# Aronszajn's intermediate Hamiltonians, which keep a few squares of a positive perturbation: one B–N π bond and one N–H σ bond of aminoborane

Aminoborane (BH₄N, SMILES BN). Bond lengths in Å: B–N 1.38; N–H6 1.01. We keep 4 electrons in 4 localized RHF/cc-pVDZ orbitals, and freeze the other 12. Filled in the mean field: 1 = σ(N–H6), 2 = π(B–N). Empty: 3 = π*(B–N), 4 = σ*(N–H6). The exchange integrals (pq|pq) listed below are rounded up, to keep the repulsion positive.

H = Σ h_pq E_pq + ½ Σ (pq|rs) (E_pq E_rs − δ_qr E_ps), where E_pq = a†_p↑ a_q↑ + a†_p↓ a_q↓. It is defined by these rounded integrals, in units of 10 millihartree, with h_pq = h_qp and (pq|rs) = (qp|rs) = (rs|pq). Any others are zero.
h11 = −258, h22 = −199, h33 = −111, h44 = −152, h14 = −27, h23 = 33
(11|11) = 77, (11|22) = 51, (11|33) = 33, (11|44) = 68, (22|22) = 57, (22|33) = 39, (22|44) = 48, (33|33) = 46, (33|44) = 31, (44|44) = 67
(12|12) = 4, (13|13) = 2, (14|14) = 17, (23|23) = 9, (24|24) = 2, (34|34) = 1
(11|14) = 5, (11|23) = −12, (22|14) = 12, (22|23) = −11, (33|14) = 6, (33|23) = 2, (44|14) = 2, (44|23) = −11
(12|13) = −2, (12|24) = 2, (12|34) = −1, (13|24) = −1, (13|34) = 1, (14|23) = −5, (24|34) = −1

Proved bounds are rounded outwards, and the gaps between them come from the printed numbers. Means, estimates and other approximate numbers below are rounded one at a time, so a list of them can miss its exact total in the last digit, and one that shows as zero may just be small.

Let E be the lowest energy of 4 electrons in a singlet. The plan is to write H = B + V, where B's spectrum is known and V is positive, and then to keep just enough of V. We use the whole space to decide what to keep. But the proof needs V's action on only a few states, so it also works when there are infinitely many, provided that B has only finitely many levels, and no continuum, below E. Write n1 = E_11, T12 = E_12 + E_21 and so on.

## A trial state

H is small enough to diagonalize numerically, so we use the ground state and its energy to choose a short trial state, allowing up to nine configurations and 30 determinants in all. For an upper bound, mix these configurations, where |2↑↓0⟩ means a†_1↑ a†_1↓ a†_2↑ a†_3↓ acting on the vacuum, and so on:
φ1 = |2200⟩
φ2 = |0202⟩
φ3 = |2020⟩
φ4 = |↑↑↓↓⟩ − 2|↑↓↑↓⟩ + |↑↓↓↑⟩ + |↓↑↑↓⟩ − 2|↓↑↓↑⟩ + |↓↓↑↑⟩
φ5 = |2↑↓0⟩ − |2↓↑0⟩
φ6 = |0022⟩
φ7 = |2002⟩
φ8 = |↑02↓⟩ − |↓02↑⟩
The determinant |2200⟩ has the energy −2·258 − 2·199 + 77 + 57 + 4·51 − 2·4 = −584. By the Slater–Condon rules, the lower triangle of ⟨φi|H + 584|φj⟩ is
φ1: 0
φ2: 17, 194
φ3: 9, 0, 97
φ4: −30, −24, −24, 1746
φ5: 0, 0, 26, −36, 90
φ6: 0, 9, 17, −30, 0, 293
φ7: 2, 4, 1, 6, −2, 2, 146
φ8: 0, 0, −22, 78, −18, −28, −2, 416
Take ψ = 200 φ1 − 17 φ2 − 19 φ3 + 3 φ4 + 6 φ5 + 2 φ6 − 2 φ7 − φ8. Then ⟨ψ|H + 584|ψ⟩ = −114371 and ⟨ψ|ψ⟩ = 40840, so E ≤ −584 − 114371/40840 ≤ −586.80.

## Choosing the solvable part

Taking V to be the whole repulsion would leave a lowest energy of about −949, which is far too low. So put only the repulsion of the density's fluctuation into V. That is ½ Σ (pq|rs) δE_pq δE_rs, with each δE measured from its mean in φ1, and an exact Cholesky factorization shows that it is a sum of squares. What it leaves of H is
−472 − 52 n1 − 19 n2 + 4 n3 + 36.5 n4 + 2 T14 − 7 T23
Squaring a_p ± a_q and its adjoint bounds each ±T_pq by n_p + n_q, by 4 − n_p − n_q, and so by 2. Use the first if φ1 has fewer than two electrons in p and q, the second if it has more, and otherwise 2. Putting those squares into V too leaves
B = −490 − 52 n1 − 19 n2 + 4 n3 + 36.5 n4

From here on, measure energies from −584, so that the upper bound from ψ is −2.80. With the occupations written in a row, the lowest of B's 20 singlet levels are
−48 for 2200, −25 for 2110, −2 for 2020, 7.5 for 2101, 8 for 1210
Each square that we keep will have rank one, so adding it to B can lift only one level past a given energy. So a tight bound needs a square for each level of B below E. If no level lies between E and the energy of ψ, that is two squares.

## Keeping one square

Since V = H − B is positive, the Cauchy–Schwarz inequality gives V ≥ V|ψ⟩⟨ψ|V/⟨ψ|V|ψ⟩. More generally, for several states u,
V ≥ Σ V|u_j⟩ (S⁻¹)_jk ⟨u_k|V, with S_jk = ⟨u_j|V|u_k⟩,
because the difference is (1 − R)† V (1 − R), for R = Σ |u_j⟩ (S⁻¹)_jk ⟨u_k|V. Call B plus the right-hand side H′. It acts on each u just as H does, so it is best to start with a good trial state.
For the normalized ψ, V has a mean of about 43.2, and Vψ has a length of about 46.3, with 93% of its weight on 2200 and 5.7% on 0202, leaving out any smaller parts.

The lowest levels of H′ are now about −25.02, −2.91 and −1.91. In its lowest state, the part of V that has been left out has a mean of about 69.96.

## The second square

Let w be the lowest state of H′, normalized, and V′ the part of V that is left out. Adding a state χ to the u raises the energy of w by ⟨χ|V′|w⟩²/⟨χ|V′|χ⟩, but the lowest level can't rise past the present second one. For each new square, we evaluate that formula for every configuration of up to six determinants that the u don't already span. The leading candidates are those in the top three, either by that formula or by their weight in w. Here are the leading candidates out of 20 configurations, with computed values.

|2200⟩: weight 0.002 in w, raises its energy by 0.62, new lowest level −24.84
|2↑↓0⟩ − |2↓↑0⟩: weight 0.998 in w, raises its energy by 69.96, new lowest level −4.13
|2020⟩: weight 0.000 in w, raises its energy by 3.29, new lowest level −24.42
|0202⟩: weight 0.000 in w, raises its energy by 0.00, new lowest level −25.02
|0↑↓2⟩ − |0↓↑2⟩: weight 0.000 in w, raises its energy by 3.29, new lowest level −22.92

Take χ1 = |2↑↓0⟩ − |2↓↑0⟩. For the normalized χ1, V has a mean of about 70.0, and Vχ1 has a length of about 75.9, with 85% of its weight on 2110, 5.9% on 2020 and 5.0% on 0112, leaving out any smaller parts.

The lowest levels of H′ are now about −4.13, −2.83 and 7.50. In its lowest state, the part of V that has been left out has a mean of about 80.76.

## The third square

|2200⟩: weight 0.004 in w, raises its energy by 44.46, new lowest level −2.87
|2020⟩: weight 0.865 in w, raises its energy by 80.67, new lowest level −2.87
|↑20↓⟩ − |↓20↑⟩: weight 0.000 in w, raises its energy by 0.00, new lowest level −4.13
|0022⟩: weight 0.000 in w, raises its energy by 2.25, new lowest level −3.01

Take χ2 = |2020⟩. For the normalized χ2, V has a mean of about 99.0, and Vχ2 has a length of about 104.2, with 90% of its weight on 2020, 3.1% on 2110, 2.7% on 0022 and 2.2% on 1021, leaving out any smaller parts.

The lowest levels of H′ are now about −2.87, 7.50 and 8.00. In its lowest state, the part of V that has been left out has a mean of about 0.12.
The lowest level is now within about 12% of the upper bound, which is our rule for stopping.

## Proving the bound

Completing squares in two different orders shows that the number of levels of H′ below L is the number of levels of B below L, less the number of negative eigenvalues of the Weinstein–Aronszajn matrix
W_jk = S_jk + ⟨u_j|V (B − L)⁻¹ V|u_k⟩.
Take L = −2.87, which has two levels of B below it. With the states as written, and not normalized, the lower triangle of W is about
ψ: 1861
χ1: 1273, 486
χ2: 4649, 2906, 11353
Gaussian elimination in exact arithmetic, on the unrounded matrix, gives pivots of about 1861, −386 and −65, of which two are negative. So H′ has no level below L, and E ≥ −584 − 2.87 = −586.87.

## Result

So −586.87 ≤ E ≤ −586.80 is proved for this Hamiltonian. The window is 0.07 wide (about 0.70 millihartree), against the 2.8 by which the upper bound lies below the mean-field determinant. Diagonalizing in floating point gives E ≈ −586.83, which isn't part of the proof.

# The same method for 4 electrons in 4 orbitals of aminoborane with its B–N bond stretched to 2.10 Å

Aminoborane (BH₄N, SMILES BN), with its B–N bond stretched from 1.38 to 2.10 Å. Bond lengths in Å: N–H6 1.01. We keep 4 electrons in 4 localized RHF/cc-pVDZ orbitals, and freeze the other 12. Filled in the mean field: 1 = σ(N–H6), 2 = p(N). Empty: 3 = p(B), 4 = σ*(N–H6). The exchange integrals (pq|pq) listed below are rounded up, to keep the repulsion positive.

H = Σ h_pq E_pq + ½ Σ (pq|rs) (E_pq E_rs − δ_qr E_ps), where E_pq = a†_p↑ a_q↑ + a†_p↓ a_q↓. It is defined by these rounded integrals, in units of 10 millihartree, with h_pq = h_qp and (pq|rs) = (qp|rs) = (rs|pq). Any others are zero.
h11 = −248, h22 = −194, h33 = −83, h44 = −148, h14 = −27, h23 = 24
(11|11) = 75, (11|22) = 52, (11|33) = 23, (11|44) = 67, (22|22) = 59, (22|33) = 26, (22|44) = 49, (33|33) = 46, (33|44) = 22, (44|44) = 66
(12|12) = 5, (13|13) = 1, (14|14) = 17, (23|23) = 4, (24|24) = 3, (34|34) = 1
(11|14) = 5, (11|23) = −8, (22|14) = 12, (22|23) = −9, (33|14) = 3, (33|23) = 4, (44|14) = 2, (44|23) = −8
(12|13) = −1, (12|24) = 2, (12|34) = −1, (13|24) = −1, (14|23) = −3, (24|34) = −1

Let E be the lowest energy of 4 electrons in a singlet.

## A trial state

H is small enough to diagonalize numerically, so we use the ground state and its energy to choose a short trial state, allowing up to nine configurations and 30 determinants in all. For an upper bound, mix these configurations, where |2↑↓0⟩ means a†_1↑ a†_1↓ a†_2↑ a†_3↓ acting on the vacuum, and so on:
φ1 = |2200⟩
φ2 = |0202⟩
φ3 = |↑↑↓↓⟩ − 2|↑↓↑↓⟩ + |↑↓↓↑⟩ + |↓↑↑↓⟩ − 2|↓↑↓↑⟩ + |↓↓↑↑⟩
φ4 = |2020⟩
φ5 = |2002⟩
φ6 = |2↑↓0⟩ − |2↓↑0⟩
The determinant |2200⟩ has the energy −2·248 − 2·194 + 75 + 59 + 4·52 − 2·5 = −552. By the Slater–Condon rules, the lower triangle of ⟨φi|H + 552|φj⟩ is
φ1: 0
φ2: 17, 183
φ3: −18, −12, 1530
φ4: 4, 0, −12, 101
φ5: 3, 5, 6, 1, 135
φ6: 0, 0, −54, 26, −2, 56
Take ψ = 100 φ1 − 9 φ2 + φ3 − 4 φ4 − 2 φ5 + 3 φ6. Then ⟨ψ|H + 552|ψ⟩ = −20027 and ⟨ψ|ψ⟩ = 10131, so E ≤ −552 − 20027/10131 ≤ −553.97.

## Choosing the solvable part

Taking V to be the whole repulsion would leave a lowest energy of about −908, which is far too low. So put only the repulsion of the density's fluctuation into V. That is ½ Σ (pq|rs) δE_pq δE_rs, with each δE measured from its mean in φ1, and an exact Cholesky factorization shows that it is a sum of squares. What it leaves of H is
−476 − 43 n1 − 7.5 n2 − 11 n3 + 40.5 n4 + 2.5 T14 − 6.5 T23
Squaring a_p ± a_q and its adjoint bounds each ±T_pq by n_p + n_q, by 4 − n_p − n_q, and so by 2. Use the first if φ1 has fewer than two electrons in p and q, the second if it has more, and otherwise 2. Putting those squares into V too leaves
B = −494 − 43 n1 − 7.5 n2 − 11 n3 + 40.5 n4

From here on, measure energies from −552, so that the upper bound from ψ is −1.97. With the occupations written in a row, the lowest of B's 20 singlet levels are
−50 for 2020, −46.5 for 2110, −43 for 2200, −14.5 for 1120, −11 for 1210, 1.5 for 2011, 5 for 2101, 21 for 0220
Each square that we keep will have rank one, so adding it to B can lift only one level past a given energy. So a tight bound needs a square for each level of B below E. If no level lies between E and the energy of ψ, that is five squares.

## Keeping one square

For the normalized ψ, V has a mean of about 39.6, and Vψ has a length of about 42.5, with 92% of its weight on 2200 and 7.2% on 0202, leaving out any smaller parts.

The lowest levels of H′ are now about −49.99, −46.49 and −14.50. In its lowest state, the part of V that has been left out has a mean of about 151.24.

## The second square

Here are the leading candidates out of 20 configurations, with computed values.

|2200⟩: weight 0.001 in w, raises its energy by 32.09, new lowest level −47.03
|2↑↓0⟩ − |2↓↑0⟩: weight 0.000 in w, raises its energy by 4.65, new lowest level −49.80
|2020⟩: weight 0.999 in w, raises its energy by 151.24, new lowest level −46.54

Take χ1 = |2020⟩. For the normalized χ1, V has a mean of about 151.0, and Vχ1 has a length of about 155.0, with 95% of its weight on 2020 and 2.1% on 1021, leaving out any smaller parts.

The lowest levels of H′ are now about −46.54, −14.50 and −11.00. In its lowest state, the part of V that has been left out has a mean of about 71.16.

## The third square

|2200⟩: weight 0.002 in w, raises its energy by 10.72, new lowest level −39.20
|2↑↓0⟩ − |2↓↑0⟩: weight 0.983 in w, raises its energy by 71.16, new lowest level −14.50
|↑02↓⟩ − |↓02↑⟩: weight 0.000 in w, raises its energy by 0.03, new lowest level −46.53
|0↑↓2⟩ − |0↓↑2⟩: weight 0.000 in w, raises its energy by 3.07, new lowest level −44.65

Take χ2 = |2↑↓0⟩ − |2↓↑0⟩. For the normalized χ2, V has a mean of about 74.5, and Vχ2 has a length of about 79.8, with 87% of its weight on 2110, 5.3% on 2020, 4.5% on 0112 and 2.1% on 1111, leaving out any smaller parts.

The lowest levels of H′ are now about −14.50, −11.00 and −2.09. In its lowest state, the part of V that has been left out has a mean of about 154.50.

## The fourth square

|2200⟩: weight 0.000 in w, raises its energy by 0.00, new lowest level −14.50
|2↑0↓⟩ − |2↓0↑⟩: weight 0.000 in w, raises its energy by 0.00, new lowest level −14.50
|↑2↓0⟩ − |↓2↑0⟩: weight 0.000 in w, raises its energy by 2.28, new lowest level −14.40
|↑↓20⟩ − |↓↑20⟩: weight 1.000 in w, raises its energy by 154.50, new lowest level −11.03
|0↑2↓⟩ − |0↓2↑⟩: weight 0.000 in w, raises its energy by 0.30, new lowest level −14.40

Take χ3 = |↑↓20⟩ − |↓↑20⟩. For the normalized χ3, V has a mean of about 154.5, and Vχ3 has a length of about 155.2, with 99% of its weight on 1120, leaving out any smaller parts.

The lowest levels of H′ are now about −11.03, −2.09 and 1.50. In its lowest state, the part of V that has been left out has a mean of about 72.37.

## The fifth square

|20↑↓⟩ − |20↓↑⟩: weight 0.000 in w, raises its energy by 0.05, new lowest level −11.02
|↑2↓0⟩ − |↓2↑0⟩: weight 0.993 in w, raises its energy by 72.37, new lowest level −2.09
|↑0↓2⟩ − |↓0↑2⟩: weight 0.000 in w, raises its energy by 0.10, new lowest level −10.98
|0↑2↓⟩ − |0↓2↑⟩: weight 0.000 in w, raises its energy by 0.00, new lowest level −11.02

Take χ4 = |↑2↓0⟩ − |↓2↑0⟩. For the normalized χ4, V has a mean of about 74.0, and Vχ4 has a length of about 75.3, with 97% of its weight on 1210 and 3.0% on 1120, leaving out any smaller parts.

The lowest levels of H′ are now about −2.09, 1.49 and 5.00. In its lowest state, the part of V that has been left out has a mean of about 0.53.
The lowest level is now within about 12% of the upper bound, which is our rule for stopping.

## Proving the bound

Take L = −2.1, which has five levels of B below it. With the states as written, and not normalized, the lower triangle of W is about
ψ: −267
χ1: −243, −314
χ2: −53.9, −92.8, −101
χ3: 0, 0, 0, −3577
χ4: 0, 0, 0, 515, −1107
Gaussian elimination in exact arithmetic, on the unrounded matrix, gives pivots of about −267, −94, −69, −3577 and −1033, of which five are negative. So H′ has no level below L, and E ≥ −552 − 2.1 = −554.1.

## Result

So −554.10 ≤ E ≤ −553.97 is proved for this Hamiltonian. The window is 0.13 wide (about 1.3 millihartree), against the 1.97 by which the upper bound lies below the mean-field determinant. Diagonalizing in floating point gives E ≈ −554.00, which isn't part of the proof.

# The same method for 4 electrons in 4 orbitals of aminoborane with its B–N bond stretched to 2.45 Å

Aminoborane (BH₄N, SMILES BN), with its B–N bond stretched from 1.38 to 2.45 Å. Bond lengths in Å: N–H6 1.01. We keep 4 electrons in 4 localized RHF/cc-pVDZ orbitals, and freeze the other 12. Filled in the mean field: 1 = σ(N–H6), 2 = p(N). Empty: 3 = p(B), 4 = σ*(N–H6). The exchange integrals (pq|pq) listed below are rounded up, to keep the repulsion positive.

H = Σ h_pq E_pq + ½ Σ (pq|rs) (E_pq E_rs − δ_qr E_ps), where E_pq = a†_p↑ a_q↑ + a†_p↓ a_q↓. It is defined by these rounded integrals, in units of 10 millihartree, with h_pq = h_qp and (pq|rs) = (qp|rs) = (rs|pq). Any others are zero.
h11 = −241, h22 = −194, h33 = −74, h44 = −146, h14 = −27, h23 = 18
(11|11) = 72, (11|22) = 52, (11|33) = 20, (11|44) = 66, (22|22) = 61, (22|33) = 22, (22|44) = 50, (33|33) = 47, (33|44) = 19, (44|44) = 66
(12|12) = 4, (13|13) = 1, (14|14) = 17, (23|23) = 2, (24|24) = 3, (34|34) = 1
(11|14) = 4, (11|23) = −6, (22|14) = 12, (22|23) = −7, (33|14) = 2, (33|23) = 3, (44|14) = 1, (44|23) = −6
(12|13) = −1, (12|24) = 2, (12|34) = −1, (14|23) = −2

Let E be the lowest energy of 4 electrons in a singlet.

## A trial state

H is small enough to diagonalize numerically, so we use the ground state and its energy to choose a short trial state, allowing up to nine configurations and 30 determinants in all. For an upper bound, mix these configurations, where |2↑↓0⟩ means a†_1↑ a†_1↓ a†_2↑ a†_3↓ acting on the vacuum, and so on:
φ1 = |2200⟩
φ2 = |0202⟩
φ3 = |↑↑↓↓⟩ − |↑↓↑↓⟩ − |↓↑↓↑⟩ + |↓↓↑↑⟩
φ4 = |2002⟩
φ5 = |2020⟩
φ6 = |2↑↓0⟩ − |2↓↑0⟩
The determinant |2200⟩ has the energy −2·241 − 2·194 + 72 + 61 + 4·52 − 2·4 = −537. By the Slater–Condon rules, the lower triangle of ⟨φi|H + 537|φj⟩ is
φ1: 0
φ2: 17, 178
φ3: −8, −6, 502
φ4: 3, 4, 2, 131
φ5: 2, 0, −6, 1, 104
φ6: 0, 0, −40, 0, 20, 44
Take ψ = 200 φ1 − 19 φ2 + 3 φ3 − 4 φ4 − 4 φ5 + 5 φ6. Then ⟨ψ|H + 537|ψ⟩ = −73744 and ⟨ψ|ψ⟩ = 40479, so E ≤ −537 − 73744/40479 ≤ −538.82.

## Choosing the solvable part

Taking V to be the whole repulsion would leave a lowest energy of about −890, which is far too low. So put only the repulsion of the density's fluctuation into V. That is ½ Σ (pq|rs) δE_pq δE_rs, with each δE measured from its mean in φ1, and an exact Cholesky factorization shows that it is a sum of squares. What it leaves of H is
−474 − 40 n1 − 3 n2 − 15.5 n3 + 42.5 n4 + 1.5 T14 − 5.5 T23
Squaring a_p ± a_q and its adjoint bounds each ±T_pq by n_p + n_q, by 4 − n_p − n_q, and so by 2. Use the first if φ1 has fewer than two electrons in p and q, the second if it has more, and otherwise 2. Putting those squares into V too leaves
B = −488 − 40 n1 − 3 n2 − 15.5 n3 + 42.5 n4

From here on, measure energies from −537, so that the upper bound from ψ is −1.82. With the occupations written in a row, the lowest of B's 20 singlet levels are
−62 for 2020, −49.5 for 2110, −37 for 2200, −25 for 1120, −12.5 for 1210, −4 for 2011, 8.5 for 2101, 12 for 0220, 20.5 for 1021
Each square that we keep will have rank one, so adding it to B can lift only one level past a given energy. So a tight bound needs a square for each level of B below E. If no level lies between E and the energy of ψ, that is six squares.

## Keeping one square

For the normalized ψ, V has a mean of about 33.6, and Vψ has a length of about 37.1, with 89% of its weight on 2200 and 10% on 0202, leaving out any smaller parts.

The lowest levels of H′ are now about −61.99, −49.48 and −25.00. In its lowest state, the part of V that has been left out has a mean of about 166.07.

## The second square

Here are the leading candidates out of 20 configurations, with computed values.

|2200⟩: weight 0.000 in w, raises its energy by 13.20, new lowest level −55.95
|2↑↓0⟩ − |2↓↑0⟩: weight 0.000 in w, raises its energy by 2.85, new lowest level −61.58
|2020⟩: weight 1.000 in w, raises its energy by 166.07, new lowest level −49.57
|↑02↓⟩ − |↓02↑⟩: weight 0.000 in w, raises its energy by 3.84, new lowest level −60.84

Take χ1 = |2020⟩. For the normalized χ1, V has a mean of about 166.0, and Vχ1 has a length of about 169.7, with 96% of its weight on 2020 and 2.5% on 1021, leaving out any smaller parts.

The lowest levels of H′ are now about −49.57, −25.00 and −12.50. In its lowest state, the part of V that has been left out has a mean of about 69.67.

## The third square

|2200⟩: weight 0.002 in w, raises its energy by 7.51, new lowest level −44.15
|2↑↓0⟩ − |2↓↑0⟩: weight 0.990 in w, raises its energy by 69.66, new lowest level −25.00
|↑02↓⟩ − |↓02↑⟩: weight 0.000 in w, raises its energy by 0.03, new lowest level −49.56
|0↑↓2⟩ − |0↓↑2⟩: weight 0.000 in w, raises its energy by 3.35, new lowest level −47.46

Take χ2 = |2↑↓0⟩ − |2↓↑0⟩. For the normalized χ2, V has a mean of about 71.5, and Vχ2 has a length of about 76.4, with 88% of its weight on 2110, 5.0% on 0112, 3.5% on 1111 and 3.4% on 2020, leaving out any smaller parts.

The lowest levels of H′ are now about −25.00, −12.50 and −4.00. In its lowest state, the part of V that has been left out has a mean of about 163.00.

## The fourth square

|2200⟩: weight 0.000 in w, raises its energy by 0.00, new lowest level −25.00
|2↑0↓⟩ − |2↓0↑⟩: weight 0.000 in w, raises its energy by 0.00, new lowest level −25.00
|↑2↓0⟩ − |↓2↑0⟩: weight 0.000 in w, raises its energy by 1.42, new lowest level −24.79
|↑↓20⟩ − |↓↑20⟩: weight 1.000 in w, raises its energy by 163.00, new lowest level −12.55
|0↑2↓⟩ − |0↓2↑⟩: weight 0.000 in w, raises its energy by 0.48, new lowest level −24.85

Take χ3 = |↑↓20⟩ − |↓↑20⟩. For the normalized χ3, V has a mean of about 163.0, and Vχ3 has a length of about 163.6, with 99% of its weight on 1120, leaving out any smaller parts.

The lowest levels of H′ are now about −12.55, −4.00 and −1.95. In its lowest state, the part of V that has been left out has a mean of about 69.58.

## The fifth square

|20↑↓⟩ − |20↓↑⟩: weight 0.000 in w, raises its energy by 0.05, new lowest level −12.55
|↑2↓0⟩ − |↓2↑0⟩: weight 0.996 in w, raises its energy by 69.58, new lowest level −4.01
|↑0↓2⟩ − |↓0↑2⟩: weight 0.000 in w, raises its energy by 0.10, new lowest level −12.51
|02↑↓⟩ − |02↓↑⟩: weight 0.000 in w, raises its energy by 0.11, new lowest level −12.49
|0↑2↓⟩ − |0↓2↑⟩: weight 0.000 in w, raises its energy by 0.01, new lowest level −12.55

Take χ4 = |↑2↓0⟩ − |↓2↑0⟩. For the normalized χ4, V has a mean of about 70.5, and Vχ4 has a length of about 71.4, with 98% of its weight on 1210 and 2.0% on 1120, leaving out any smaller parts.

The lowest levels of H′ are now about −4.01, −1.95 and 8.49. In its lowest state, the part of V that has been left out has a mean of about 84.78.

## The sixth square

|2↑0↓⟩ − |2↓0↑⟩: weight 0.000 in w, raises its energy by 0.02, new lowest level −4.01
|20↑↓⟩ − |20↓↑⟩: weight 0.999 in w, raises its energy by 84.78, new lowest level −1.95
|↑0↓2⟩ − |↓0↑2⟩: weight 0.000 in w, raises its energy by 4.45, new lowest level −1.95
|02↑↓⟩ − |02↓↑⟩: weight 0.000 in w, raises its energy by 0.19, new lowest level −3.92
|0↑2↓⟩ − |0↓2↑⟩: weight 0.000 in w, raises its energy by 0.01, new lowest level −4.01

Take χ5 = |20↑↓⟩ − |20↓↑⟩. For the normalized χ5, V has a mean of about 85.0, and Vχ5 has a length of about 87.5, with 94% of its weight on 2011 and 5.2% on 1012, leaving out any smaller parts.

The lowest levels of H′ are now about −1.95, 8.49 and 9.91. In its lowest state, the part of V that has been left out has a mean of about 1.11.
The lowest level is now within about 12% of the upper bound, which is our rule for stopping.

## Proving the bound

Take L = −1.95, which has six levels of B below it. With the states as written, and not normalized, the lower triangle of W is about
ψ: −578
χ1: −318, −261
χ2: −20.1, −56.5, −59.9
χ3: 0, 0, 0, −1999
χ4: 0, 0, 0, 251, −813
χ5: 0, 0, 0, 186, 188, −6869
Gaussian elimination in exact arithmetic, on the unrounded matrix, gives pivots of about −578, −86, −35, −1999, −782 and −6795, of which six are negative. So H′ has no level below L, and E ≥ −537 − 1.95 = −538.95.

## Result

So −538.95 ≤ E ≤ −538.82 is proved for this Hamiltonian. The window is 0.13 wide (about 1.3 millihartree), against the 1.82 by which the upper bound lies below the mean-field determinant. Diagonalizing in floating point gives E ≈ −538.84, which isn't part of the proof.